Young-diagram inequalities for an SU(4) strip with four sites, two triangles and two squares per cell

For each n ∈ ℤ, the sites aₙ, bₙ, cₙ and dₙ have four states (colours), P swaps two sites, and

H = Σₙ [2 [P(aₙ, bₙ) + P(cₙ, aₙ₊₁) + P(dₙ, aₙ₊₁)] + P(aₙ, cₙ) + P(aₙ, dₙ) + P(bₙ, cₙ) + P(bₙ, dₙ)].

Bound the ground-state energy per cell, e, in exact rationals.

Bounds and percentage ranges are rounded outwards (lower ends down, upper ends up), but values after ≈ are rounded to the nearest. The gap and percentages come from the printed bounds.

Averaged over n, let x = ⟨P(aₙ, bₙ)⟩, y = ⟨P(aₙ, cₙ) + P(aₙ, dₙ)⟩/2, z = ⟨P(bₙ, cₙ) + P(bₙ, dₙ)⟩/2 and u = ⟨P(cₙ, aₙ₊₁) + P(dₙ, aₙ₊₁)⟩/2, so that e = 2x + 2y + 2z + 4u. A block here is two groups of sites, with one coupling inside each and one between them. The sum P(A) of all swaps in a group equals Σ(column − row) over the boxes of its Young diagram, which has at most four rows and is written by row lengths. The swaps across are P(A; B) = P(A ∪ B) − P(A) − P(B), and α⊗β → γ gives the diagrams of A, B and A ∪ B. A block's lowest level, averaged over its images under the lattice's symmetries, is a linear inequality on the means, and a linear program combines these.

Single bonds give x ≥ −1, y ≥ −1, z ≥ −1 and u ≥ −1, so e ≥ −2 − 2 − 2 − 4 = −10. Such blocks of three or four gain nothing in x, y, z and u alone.

Blocks of up to five sites:
- 2P(a₁, c₁; b₁) − P(a₁, c₁) is least for [11]⊗[1] → [111], at 2(−3 + 1) − (−1) = −3, tied with [2]⊗[1] → [21], so 2x − y + 2z ≥ −3.
- P(c₁, d₁, b₂, c₂; a₂) is least for [211]⊗[1] → [2111], at −5 + 2 = −3, so x + y + 2u ≥ −3 (the last optimum had −4).
- P(a₁, b₁, a₂; c₁, d₁) is least for [21]⊗[11] → [2111], at −5 − 0 + 1 = −4, so y + z + u ≥ −2 (was −3).
Then e = (2/5)(2x − y + 2z) + (6/5)(x + y + 2u) + (6/5)(y + z + u) + (2/5)u ≥ −6/5 − 18/5 − 12/5 − 2/5 = −38/5 = −7.6. An optimal point is x = −4/5, y = −1/5, z = −4/5, u = −1.

Blocks of six sites:
- P(c₁, d₁, b₂, c₂, d₂; a₂) is least for [221]⊗[1] → [2211], at −5 + 2 = −3, tied with [311]⊗[1] → [3111], so x + 2y + 2u ≥ −3 (was −16/5).
Then e = (4/7)(2x − y + 2z) + (6/7)(x + 2y + 2u) + (6/7)(y + z + u) + (10/7)u ≥ −12/7 − 18/7 − 12/7 − 10/7 = −52/7 ≈ −7.4286. An optimal point is x = −5/7, y = −1/7, z = −6/7, u = −1.

Bring in the uncoupled p = ⟨P(cₙ, bₙ₊₁) + P(dₙ, bₙ₊₁)⟩/2, which must cancel in the end:
- 2P(d₁, b₂; a₂) − P(d₁, b₂) is least for [11]⊗[1] → [111], at 2(−3 + 1) − (−1) = −3, tied with [2]⊗[1] → [21], so 2x + 2u − p ≥ −3.
- P(a₁, b₁, a₂, b₂; c₁, d₁) is least for [211]⊗[2] → [2211], at −5 + 2 − 1 = −4, tied with [22]⊗[11] → [2211], [22]⊗[2] → [222] and [31]⊗[11] → [3111], so y + z + u + p ≥ −2.
Then e = (2x + 2u − p) + (y + z + u) + (y + z + u + p) ≥ −3 − 2 − 2 = −7. An optimal point is x = −4/5, y = −2/5, z = −9/10, u = −7/10, p = 0.

All two-group blocks of up to six among seven consecutive sites (ordered a₁, b₁, c₁, d₁, a₂, …), with 16 unknowns, give e ≥ −327/47 ≈ −6.9574 from 8 inequalities, a separate certificate that is not printed. The uncoupled p was picked with hindsight, by trying subsets of the means in this program's certificate.

From above, take products of antisymmetrized blocks. A swap is −1 inside one, and between blocks its mean is the chance of equal colours. Periods of 1, 2 and 3 cells were searched.
- Single sites, repeated every cell: give colour 1 to a₁, colour 2 to b₁ and colour 3 to c₁, d₁. Then x = 0, y = 0, z = 0 and u = 0, so e ≤ 0.
- Pairs, repeated every cell: antisymmetrize b₁c₁ in colours {1, 2} and d₁a₂ in colours {3, 4}. Then x = 0, y = (0 + 1/2)/2 = 1/4, z = (−1 + 0)/2 = −1/2 and u = (−1 + 0)/2 = −1/2, so e ≤ −5/2 = −2.5.
- Up to four sites, repeated every cell: antisymmetrize a₁b₁c₁d₁ in a singlet. Then x = −1, y = −1, z = −1 and u = 1/4, so e ≤ −5.

Numerically, weighted clusters of 8 sites certify e ≥ −6.460 (0.5 s for the best cluster tried), and a matrix-product state of bond dimension 16 certifies e ≤ −5.99999 (4 s). The gap between the rational bounds −327/47 (from all two-group blocks) and −5 is 1.96, about 23% of the best upper bound's depth below the infinite-temperature energy of 2.5. By the numerical bounds, the rational lower bound's own error is 25 to 49% of that gap.

The matrix-product state has x = −1.000, y = −0.500, z = −0.500, u = −0.500 and p = −0.500 (uncertified). Its excess over −7, which includes its own error, is the sum of each inequality's slack times its multiplier:

inequality | slack | multiplier | product
2x + 2u − p ≥ −3 | 0.500 | 1 | 0.500
y + z + u ≥ −2 | 0.500 | 1 | 0.500
y + z + u + p ≥ −2 | 0.000 | 1 | 0.000

These products, from the rounded means, add up to 1.000.

With coupling J on the x and u bonds, e = Jx + 2y + 2z + 2Ju. Leaving out the uncoupled pairs, the inequalities above give:

J | optimal x, y, z, u | e ≥
0 to 7/6 | −1, −1, −1, 0 | −4 − J
7/6 to 7/2 | −5/7, −1/7, −6/7, −1 | −2 − (19/7)J
7/2 to 4 | −1, 0, −1/2, −1 | −1 − 3J